The one-dimensional soft-Coulomb model of He₂

Four electrons on a continuous line repel by w(r) = 1/√(r² + 2.25), in atomic units. Fixed nuclei of charges 2 and 2 at x = −3 and 3 attract each with v(x) = −2/√((x + 3)² + 2.25) − 2/√((x − 3)² + 2.25). E is the lowest singlet, and E′ the lowest triplet. Nuclear repulsion is not included.

Bounds, including those on v and orbital energies, are rounded outwards (lower ones down, upper ones up). Gaps come from the printed numbers.

Cutting the line at ±20 with Neumann conditions can only lower E, and v ≥ −0.204 outside. With one, two, three or four electrons out there, their repulsion dropped and the rest bounded as below, the energy is at least −3.288 − 0.204 = −3.492, −2.576 − 2 × 0.204 = −2.984, −1.400 − 3 × 0.204 = −2.012 or −4 × 0.204 = −0.816. So a lower bound for |x| < 20 holds on the whole line, up to −3.492.

At the nuclei, v(3) = −2/√38.25 − 4/3 = −1.657. Inside the cuts, orbitals 1 to 6 have energies of at least −1.400, −1.361, −1.034, −0.848, −0.663, −0.520. Dropping w gives E ≥ −2 × 1.400 − 2 × 1.361 = −5.522.

A preliminary trial state gives E ≤ −3.77. Bazley's inequality w ≥ P[P(w + c)⁻¹P]⁻¹P − c holds for any projection P and shift c > 0. If P keeps the orbital products with energy under the cutoff −3.77 + 6c, all others stay at or above −3.77, and a finite matrix gives the bound. Projected singly, the pairs in the orbitals (1,1,2,2), even or odd under exchange, would trade means for harmonic means:
pair | number | ⟨w⟩ | 1/⟨1/(w + 0.02)⟩ − 0.02
(1,1) even | 1 | 0.363 | 0.278
(1,2) odd | 3 | 0.356 − 0.161 ≈ 0.195 | 0.180
(1,2) even | 1 | 0.356 + 0.161 ≈ 0.517 | 0.478
(2,2) even | 1 | 0.357 | 0.256
First order is about −5.522 + 0.363 + 3 × 0.195 + 0.517 + 0.357 ≈ −3.700. The cutoff −3.65 keeps 197 singlets and gives −3.779. The best trial state's main configurations in the first eight orbitals have these uncertified weights.
orbitals | energy | in that matrix's lowest state | in the best trial state
(1,1,2,2) | −2 × 1.400 − 2 × 1.361 = −5.522 | 0.8591 | 0.8563
(1,2,2,3) | −1.400 − 2 × 1.361 − 1.034 = −5.156 | 0.0568 | 0.0554
(1,1,2,4) | −2 × 1.400 − 1.361 − 0.848 = −5.009 | 0.0492 | 0.0497
(1,2,2,5) | −1.400 − 2 × 1.361 − 0.663 = −4.785 | 0.0180 | 0.0189
(1,1,2,6) | −2 × 1.400 − 1.361 − 0.520 = −4.681 | 0.0050 | 0.0054
(1,2,3,4) | −1.400 − 1.361 − 1.034 − 0.848 = −4.643 | 0.0026 | 0.0028
(1,1,3,3) | −2 × 1.400 − 2 × 1.034 = −4.868 | 0.0016 | 0.0017
all others | – | 0.0077 | 0.0098

Rayleigh–Ritz with walls at ±20 gives upper bounds, and gaps are relative to w's effect, 1.75.
c | cutoff | Neumann states | lower | upper | gap | time
0.02 | −3.65 | 197 | −3.7785 | −3.7731 | 0.31% | 0.12 s
0.1 | −3.17 | 536 | −3.7760 | −3.7737 | 0.13% | 0.31 s
0.2 | −2.57 | 1495 | −3.77492 | −3.77401 | 0.052% | 2.0 s
So −3.77492 ≤ E ≤ −3.77401. Removing electrons in turn (the least spin is lowest, by Lieb–Mattis) leaves He₂⁺ in [−3.28676, −3.28633], costing 0.48725 to 0.48859, then He₂²⁺ in [−2.57541, −2.57540], costing 0.71092 to 0.71136, then He₂³⁺ in [−1.39934, −1.39933], costing 1.17606 to 1.17608.

The same method encloses the other state.
state | bound without w (inside the cuts) | main orbitals and weight | lower | upper | minus E
lowest triplet | −5.195 | (1,1,2,3), 56% | −3.5180 | −3.5157 | [0.25601, 0.25922]

Moving the two nuclei gives:
distance | nuclear repulsion | that plus E | E′ − E
5 | 4w(5) = 0.7663 | [−3.1233, −3.1212] | [0.2459, 0.2514]
5.5 | 4w(5.5) = 0.7016 | [−3.1269, −3.1247] | [0.2514, 0.2573]
6 | 4w(6) = 0.646762 | [−3.12816, −3.12724] | [0.25601, 0.25922]
6.5 | 4w(6.5) = 0.5996 | [−3.1309, −3.1284] | [0.2557, 0.2622]
7.5 | 4w(7.5) = 0.5230 | [−3.1328, −3.1302] | [0.2557, 0.2628]